A local average in the spin-1 Ising antiferromagnet in a field on the bilayer kagome lattice

The infinite bilayer kagome lattice has sites A to F in each cell (x,y). The bonds are A–B, A–C, A–C(−1,0), A–E, A–E(0,−1), B–D, B–D(−1,0), B–F, B–F(0,−1), C–D, C–E, C–E(1,−1), D–F, D–F(1,−1), E–F and their translates, where a bare letter means cell 0. Each site has a spin σ = +1, 0 or −1. The Boltzmann weight has a factor (3/4)^(σᵢσⱼ) for each bond and (4/3)^σᵢ for each site. Bound ⟨σᵢ⟩ on site B, averaged over the lattice's symmetries, in any periodic Gibbs state.

Bounds are rounded outwards (lower ones down, upper ones up), and the gaps between them come from the printed numbers.

Averaging over lattice symmetries keeps a state Gibbs. In a Gibbs state any finite set of free sites has Boltzmann probabilities given its boundary (the Dobrushin–Lanford–Ruelle equations), but the boundary's distribution is unknown. So any quantity's average lies between its least and greatest conditional mean, and terms that average to zero by symmetry may be added to it first. The tables give these conditional means, with one boundary state for each distinct row of means, and in each ⟨X⟩ is the wanted average.

Let site 0 = A be free, with the boundary 1 = B, 2 = C, 3 = C(−1,0), 4 = E, 5 = E(0,−1). Take X = σ₀ and Y = (σ₁ + σ₂ + σ₃ + σ₄ + σ₅)/5. By symmetry ⟨X⟩ = ⟨Y⟩.
boundary | odds +:0:− | X | Y | X − (19/45)(X − Y) | X − (5/11)(X − Y)
+++++ | 6561:20736:65536 | −0.63528 | 1 | 0.055 | 0.10803
++++0 | 729:1728:4096 | −0.514 | 4/5 | 0.041 | 0.083
++++− | 81:144:256 | −0.364 | 3/5 | 0.043 | 0.074
+++0− | 9:12:16 | −7/37 | 2/5 | 0.060 | 0.079
+++−− | 1:1:1 | 0 | 1/5 | 0.084 | 0.091
++0−− | 16:12:9 | 7/37 | 0 | 0.109 | 0.103
++−−− | 256:144:81 | 175/481 | −1/5 | 0.126 | 0.108
+0−−− | 4096:1728:729 | 0.5138 | −2/5 | 0.128 | 0.098
+−−−− | 65536:20736:6561 | 0.635 | −3/5 | 0.114 | 0.074
0−−−− | 1048576:248832:59049 | 0.7295 | −4/5 | 0.084 | 0.034
−−−−− | 16777216:2985984:531441 | 0.8005 | −1 | 0.04029 | −0.018
X − (19/45)(X − Y) is least at −−−−−, so ⟨X⟩ ≥ 0.0402. X − (5/11)(X − Y) is greatest at +++++, so ⟨X⟩ ≤ 0.1081.

Using every such identity gives a linear program for the boundary states' probabilities. Each row below adds one set of free sites, which replaces any that it contains. Gaps are relative to |⟨σᵢ⟩|, which is 0.0915 at the last row's midpoint.
region added | unknowns | ⟨σᵢ⟩ ≥ | ⟨σᵢ⟩ ≤ | gap | time
each single site | 81 | 0.077 | 0.101 | 26% | <0.01 s
C(−1,0), A | 1,134 | 0.0884 | 0.0942 | 6.3% | 0.5 s
A, B | 2,025 | 0.0889 | 0.0941 | 5.7% | 4 s

In row 1, the range is [−0.636, 0.801] from one region and its own symmetries alone, [0.041, 0.108] with identities between single sites and [0.076, 0.102] with those between pairs. With the weight (3/4)^(σᵢσⱼ) changed to w^(σᵢσⱼ), row 1 gives [−0.032, 0.103] at w = 2/5, [0.028, 0.093] at w = 3/5, [0.108, 0.119] at w = 5/6 and [0.140, 0.145] at w = 10/11.